The Hartree–Fock weight in triplet SF⁺, from energy moments

SF⁺ has a bond of 1.51 Å, with z pointing from S to F. Ĥ is the Coulomb Hamiltonian of 12 electrons (12 more are frozen) in 8 orbitals: 5σ² 6σ² 2π⁴ 7σ² 3π² of Hartree–Fock (ROHF) in cc-pVTZ, and the virtual combination closest to the STO-3G space. Its rounded integrals define a finite-basis problem, not the continuum one. Energies are in mEh, with totals counted from E(ROHF) = −496.623 Eh. The spin-averaged Fock levels are 5σ −2003 (85% on F), 6σ −1290 (62% on S), 2π −1046 (92% on F), 7σ −1012 (53% on S), 3π −553 (93% on S) and 8σ −12 (70% on S). Percentages are uncertified weights of orbitals on atoms and, below, of vectors in excitations i → a of the ROHF determinant (only the largest are listed).

ψ is the lowest of 96 ³A₂ states (in C₂v), with energy E₀. Bound w = |⟨Φ|ψ⟩|², for the ROHF determinant Φ, from its Lanczos coefficients a_k (diagonal) and b_k, which encode its energy moments, and a sharp floor under the second level. Bounds are rounded outwards. Widths are taken from the printed bounds; other table entries, intermediate steps and diagnostics use unrounded values.

As exceptions, (V/D)², the share of the variance and the share of the slack come from the printed numbers.

The second ³A₂ level (90% 2π → 3π), rounded down, is β = 282. A verified Cholesky factorization of Ĥ − β plus a rank-one term proves that only ψ lies below it (this step needs the whole matrix, and is not timed below). So w is Φ's whole weight below 282. These are the heaviest excitations in ψ, each with the norm V and mean energy D of its part of ĤΦ, and the first-order weight (V/D)² (all uncertified):
excitation | coupling V | energy D | (V/D)² | weight in ψ
2π 7σ → 3π 8σ | 109 | 1225 | 0.0079 | 0.0091
7σ² → 8σ² | 118 | 1289 | 0.0084 | 0.0064
2π → 3π | 0 | – | 0 | 0.0044
6σ → 8σ | 38 | 870 | 0.0019 | 0.0020
6σ² → 8σ² | 76 | 1748 | 0.0019 | 0.0013

Their V² make up 61% of the variance, b₁² = 232.85². With a₁ = 0, Cantelli's inequality gives w ≥ 282²/(282² + 232.85²) ≈ 0.594. Next, a₂ = 1933.44, so the Ritz values are 966.72 ∓ √(966.72² + 232.85²) = −27.65 and 1961.09. As E₀ is below the first, averaging (Ĥ − 1961.09)² in Φ gives w ≤ (232.85² + 1961.09²)/1988.74² ≈ 0.987 (Gauss). For the other side, the pivots of the Lanczos matrix minus β start from d₁ = −282, with d₂ = 1933.44 − 282 + 232.85²/282 = 1843.7. Closing the chain with a* = β + b₂²/d₂ = 282 + 857.60²/1843.7 = 680.9 makes β an eigenvalue, with the levels −54.8, 282 and 2387.2 (Gauss–Radau) and the lowest eigenvector (1, −0.2355, 0.2745). No spectrum with these moments has less weight below β (Chebyshev–Markov–Stieltjes), so w ≥ 1/(1 + 0.2355² + 0.2745²) ≈ 0.884.

Repeating this for 10 steps (0.8 ms to find a_k and b_k), the lowest levels also enclose E₀ (Lehmann, Ritz). The last column uses the uncertified w = 0.97107:
k | a_k | b_k | d_k | a* | E₀ ≥ | E₀ ≤ | w ≥ | w ≤ | width/(1 − w)
1 | 0 | 233 | −282 | 90 | −192.3 | 0 | 0.594 | 1 | 14
2 | 1933 | 858 | 1844 | 681 | −54.9 | −27.6 | 0.884 | 0.987 | 3.6
3 | 2601 | 1147 | 1921 | 967 | −38.3 | −32.1 | 0.949 | 0.980 | 1.1
4 | 3018 | 1659 | 2051 | 1624 | −35.4 | −33.2 | 0.964 | 0.977 | 0.45
5 | 3244 | 1637 | 1620 | 1937 | −34.66 | −33.74 | 0.9684 | 0.9747 | 0.22
6 | 3472 | 1510 | 1535 | 1768 | −34.42 | −34.04 | 0.9700 | 0.9732 | 0.11
7 | 2862 | 1314 | 1095 | 1858 | −34.35 | −34.19 | 0.9706 | 0.9721 | 0.052
8 | 3213 | 1655 | 1355 | 2303 | −34.321 | −34.259 | 0.97083 | 0.97152 | 0.024
9 | 3597 | 1179 | 1294 | 1357 | −34.309 | −34.288 | 0.97096 | 0.97122 | 0.0090
10 | 2260 | 895 | 903 | 1169 | −34.3037 | −34.2977 | 0.971019 | 0.971106 | 0.0030

At k = 3, 71% of the slack is in the lower bound, whose spectrum puts 0.035 at 282. The true second level has no weight, and the heaviest excited levels have 0.0067 at 304 (83% 2π → 3π), 0.0024 at 1301 (43% 6σ 2π → 3π 8σ) and 0.0023 at 1711 (37% 6σ² → 8σ²), uncertified. Lowering β to 124 or 29 would leave w ≥ 0.885 or 0.600. Knowing E₀ = −34.30 would give Eckart's w ≥ 282/316.30 ≈ 0.891, and Gordon's w ≤ 1/(1 + (34.30/232.85)²) ≈ 0.979, and then [0.959, 0.975] at k = 2, [0.9685, 0.9729] at k = 3 and [0.9702, 0.9719] at k = 4.

Varying S–F, with new orbitals each time:
S–F | b₁ | a₂ | b₂ | β | w ≥ (Cantelli) | w at k = 2 | w later | heaviest excitation
1.30 Å | 217 | 2467 | 1008 | 434 | 0.799 | [0.952, 0.993] | [0.9838, 0.9877] at k = 4 | 0.38% 2π 7σ → 3π 8σ
1.51 Å | 233 | 1933 | 858 | 282 | 0.594 | [0.884, 0.987] | [0.9700, 0.9732] at k = 6 | 0.91% 2π 7σ → 3π 8σ
1.80 Å | 240 | 1359 | 765 | 134 | 0.238 | [0.626, 0.972] | [0.9239, 0.9289] at k = 8 | 2.9% 7σ² → 8σ²
2.00 Å | 244 | 1083 | 752 | 62 | 0.060 | [0.321, 0.956] | [0.8713, 0.8740] at k = 10 | 6.6% 7σ² → 8σ²
2.40 Å | 256 | 788 | 775 | −33 | none | [0.014, 0.920] | [0.7015, 0.7058] at k = 11 | 16% 7σ² → 8σ²

So w falls at each step from 1.30 Å to 2.40 Å.